Is the CCSD density matrix that of any state? H₃NOH⁺ with N–H3 at 1.5 Å, (8e, 8o)

The model geometry is Cs, with these bond lengths in Å: N–O 1.38; N–H1, N–H2 1.03; N–H3 1.03; O–H4 0.97. Angles: H3–N–O 105°, H1–N–O 113°, H4–O–N 109°. Dihedrals: H1–N–O–H4 63°, H3–N–O–H4 180°. From there N–H3 is set to 1.5 Å, the pieces moving rigidly. H is the Coulomb Hamiltonian of 8 electrons in the 8 natural orbitals of a ¹A′ CASSCF/cc-pVDZ solution, with 5 inner orbitals (4 a′, 1 a″) kept full. This finite model is defined by its integrals in double precision, and its lower bounds say nothing about the continuum.

Orbitals (Cs labels; main atomic weights):
1 (a′): σ(N–H1, N–H2); N 2s 54%, H1/H2 1s 30%
2 (a″): σ(N–H1, N–H2); N 2p 64%, H1/H2 1s 34%
3 (a′): σ(N–O); O 2p 49%, N 2p 42%
4 (a′): σ(N–H3); N 2p 60%, H3 1s 32%
5 (a′): σ*(N–H3); H3 1s 61%, N 2p 27%
6 (a′): σ*(N–O); O 2p 42%, N 2p 36%
7 (a″): σ*(N–H1, N–H2); H1/H2 1s 60%, N 2p 29%, non-valence 10%
8 (a′): σ*(N–H1, N–H2); H1/H2 1s 58%, N 2s 19%, non-valence 10%

The determinant Φ with occupations |22220000⟩ lies at −131.2426 hartree. E is H's lowest singlet eigenvalue, in millihartree (mEh) from there, and −E will be called the correlation energy. Which positivity conditions do the CCSD moments break, and does that take the CCSD energy below E?

Energy bounds are rounded outwards (lower ones down, upper ones up), and the Hartree–Fock, MP2, CCSD and CCSD(T) energies towards E. The bounds' gaps, and the percentages that follow, come from the printed numbers.

⟨H⟩ is linear in the one- and two-electron density matrices (the moments), so its minimum under conditions that every state obeys is a lower bound, here certified in interval arithmetic. The minimizing moments are called the optimum. With annihilators a, occupations n = a†a and their total N, ⟨B†B⟩ ≥ 0 for any linear combination B of monomials aa (D), a†a† (Q) or a†a (G). For aaa (T1) or a†aa (T2), the three-electron terms cancel in ⟨B†B + BB†⟩ ≥ 0. The moments are spin-invariant, and obey the sum rules ⟨X(N − 8)⟩ = ⟨XS_z⟩ = 0 for X = 1 or a†a.

Full CI (924 ¹A′ functions) gives a state Ψ with the leading weights |22220000⟩ 0.930, |22202000⟩ 0.025, |22020200⟩ 0.012, |11220011⟩ 0.0052, |20220020⟩ 0.0043, |21211010⟩ 0.0034. Ψ proves E ≤ −135.288 and is numerically exact, so a lower bound's gap to that is its own slack. MP2, CCSD (iterated from the CISD amplitudes) and CCSD(T) are floating-point values for the same H, on the restricted Hartree–Fock solution that Φ relaxes to. Its HOMO–LUMO gap is 0.88 hartree. In mEh from Φ, it lies at −0.321, MP2 at −112.353, CCSD at −134.300 and CCSD(T) at −134.720.

The CCSD moments are symmetrized matrix elements between its left (Λ) and right states. They obey the sum rules and give its energy, but since the two states differ, squares need not be positive. Like the optima, they are uncertified. In this selection, n with no arrow counts both spins, and S is an orbital's spin.
rounded mean of | Ψ | CCSD | DQG+T1+T2 | DQG
n₁ | 1.982 | 1.983 | 1.982 | 1.975
n₂ | 1.975 | 1.975 | 1.974 | 1.971
n₃ | 1.964 | 1.965 | 1.963 | 1.960
n₄ | 1.936 | 1.937 | 1.935 | 1.931
n₅ | 0.064 | 0.062 | 0.064 | 0.069
n₆ | 0.036 | 0.035 | 0.036 | 0.041
n₇ | 0.023 | 0.023 | 0.024 | 0.028
n₈ | 0.020 | 0.020 | 0.021 | 0.026
a†₅↑a†₅↓a₄↓a₄↑ | −0.160 | −0.159 | −0.160 | −0.169
a†₆↑a†₆↓a₃↓a₃↑ | −0.113 | −0.112 | −0.113 | −0.125
a†₇↑a†₇↓a₂↓a₂↑ | −0.068 | −0.067 | −0.068 | −0.070
S₂·S₇ | −0.006 | −0.005 | −0.005 | −0.006
S₄·S₅ | −0.005 | −0.004 | −0.004 | −0.004

An eigenvalue is the least value of a condition's mean square over B with coefficients of norm 1. For the CCSD moments:
condition | eigenvalue | its operator B
D | −0.00013 | 0.83 a₅↓a₅↑ − 0.31 a₆↓a₆↑ − 0.21 a₇↓a₇↑ + 0.18 a₆↓a₅↑ − 0.18 a₆↑a₅↓ + …
Q | −0.00012 | 0.75 a†₄↑a†₄↓ + 0.27 a†₃↑a†₄↓ − 0.27 a†₃↓a†₄↑ − 0.27 a†₃↑a†₃↓ + 0.24 a†₁↑a†₄↓ + …
G | −0.00014 | 0.68 a†₄↑a₅↓ + 0.59 a†₃↑a₆↓ − 0.26 a†₂↑a₇↓ − 0.17 a†₁↑a₈↓ + 0.14 a†₃↑a₅↓ + …
T1 | above −10⁻⁵ | –
T2 | −0.00011 | 0.59 n₅↑a₄↑ + 0.38 n₅↓a₄↑ − 0.27 n₄↓a₄↑ − 0.22 a†₄↓a₅↓a₅↑ + 0.21 a†₅↓a₅↑a₄↓ + …

CCSD violates D, for example on orbitals 2 [σ(N–H1, N–H2)], 4 [σ(N–H3)], 5 [σ*(N–H3)] and 7 [σ*(N–H1, N–H2)]. Take B₁ = a₄↑a₂↑ and B₂ = a₇↑a₅↑.
rounded mean of | Ψ | CCSD
B₁†B₁ = n₂↑n₄↑ | 0.956134 | 0.956496
B₂†B₂ = n₅↑n₇↑ | 0.000843 | 0.000351
B₁†B₂ = a†₂↑a†₄↑a₇↑a₅↑ | 0.019398 | 0.018716
In the last column the cross term's size exceeds the Cauchy–Schwarz limit √(0.956496×0.000351) = 0.018323. For B = B₁ − 46B₂, ⟨B†B⟩ = 0.956496 + 2116×0.000351 − 92×0.018716 = −0.022660, against 0.955306 in Ψ.

CCSD violates Q, for example on orbitals 1 [σ(N–H1, N–H2)], 4 [σ(N–H3)], 5 [σ*(N–H3)] and 8 [σ*(N–H1, N–H2)]. Take B₁ = a†₅↑a†₈↑ and B₂ = a†₁↑a†₄↑.
rounded mean of | Ψ | CCSD
B₁†B₁ = (1−n₅↑)(1−n₈↑) = 1 − n₅↑ − n₈↑ + n₅↑n₈↑ | 0.958631 | 0.959054
B₂†B₂ = (1−n₁↑)(1−n₄↑) = 1 − n₁↑ − n₄↑ + n₁↑n₄↑ | 0.000507 | 0.000159
B₁†B₂ = a₈↑a₅↑a†₁↑a†₄↑ = a†₁↑a†₄↑a₈↑a₅↑ | 0.013136 | 0.012716
In the last column the cross term's size exceeds the Cauchy–Schwarz limit √(0.959054×0.000159) = 0.012349. For B = B₁ − 66B₂, ⟨B†B⟩ = 0.959054 + 4356×0.000159 − 132×0.012716 = −0.026854, against 1.433171 in Ψ.

The lower bounds L are:
conditions | L | gap over −E | seconds
DQ | −808.869 | 498% | 0.2
DQG | −153.549 | 13% | 0.2
DQG+T1 | −140.212 | 3.6% | 0.6
DQG+T1+T2 | −135.795 | 0.37% | 4.5
Each comes with an identity ⟨H⟩ − L = a sum of squares, which holds for any moments that obey the sum rules. Split by condition, the certificates found give, in mEh:
certificate | moments | D | Q | G | T1 | T2 | rounding | ⟨H⟩ − L
DQ | Ψ | 343.678 | 329.903 | – | – | – | 0.000 | 673.581
DQ | CCSD | 344.524 | 330.046 | – | – | – | −0.001 | 674.569
DQG | Ψ | 2.207 | 1.954 | 14.099 | – | – | 0.001 | 18.261
DQG | CCSD | 2.169 | 1.875 | 15.205 | – | – | 0.000 | 19.249
DQG+T1 | Ψ | 0.058 | 0.151 | 1.805 | 2.909 | – | 0.001 | 4.924
DQG+T1 | CCSD | 0.020 | 0.056 | 2.894 | 2.943 | – | −0.001 | 5.912
DQG+T1+T2 | Ψ | 0.004 | 0.004 | 0.188 | 0.000 | 0.310 | 0.001 | 0.507
DQG+T1+T2 | CCSD | 0.002 | 0.000 | 0.903 | 0.000 | 0.590 | 0.000 | 1.495

CCSD is at least 0.988 mEh above E (about 0.73% of −E), although no state has its moments. CCSD(T) is at least 0.568 mEh above E (about 0.42% of −E). MP2 is at least 22.935 mEh above E (about 17% of −E).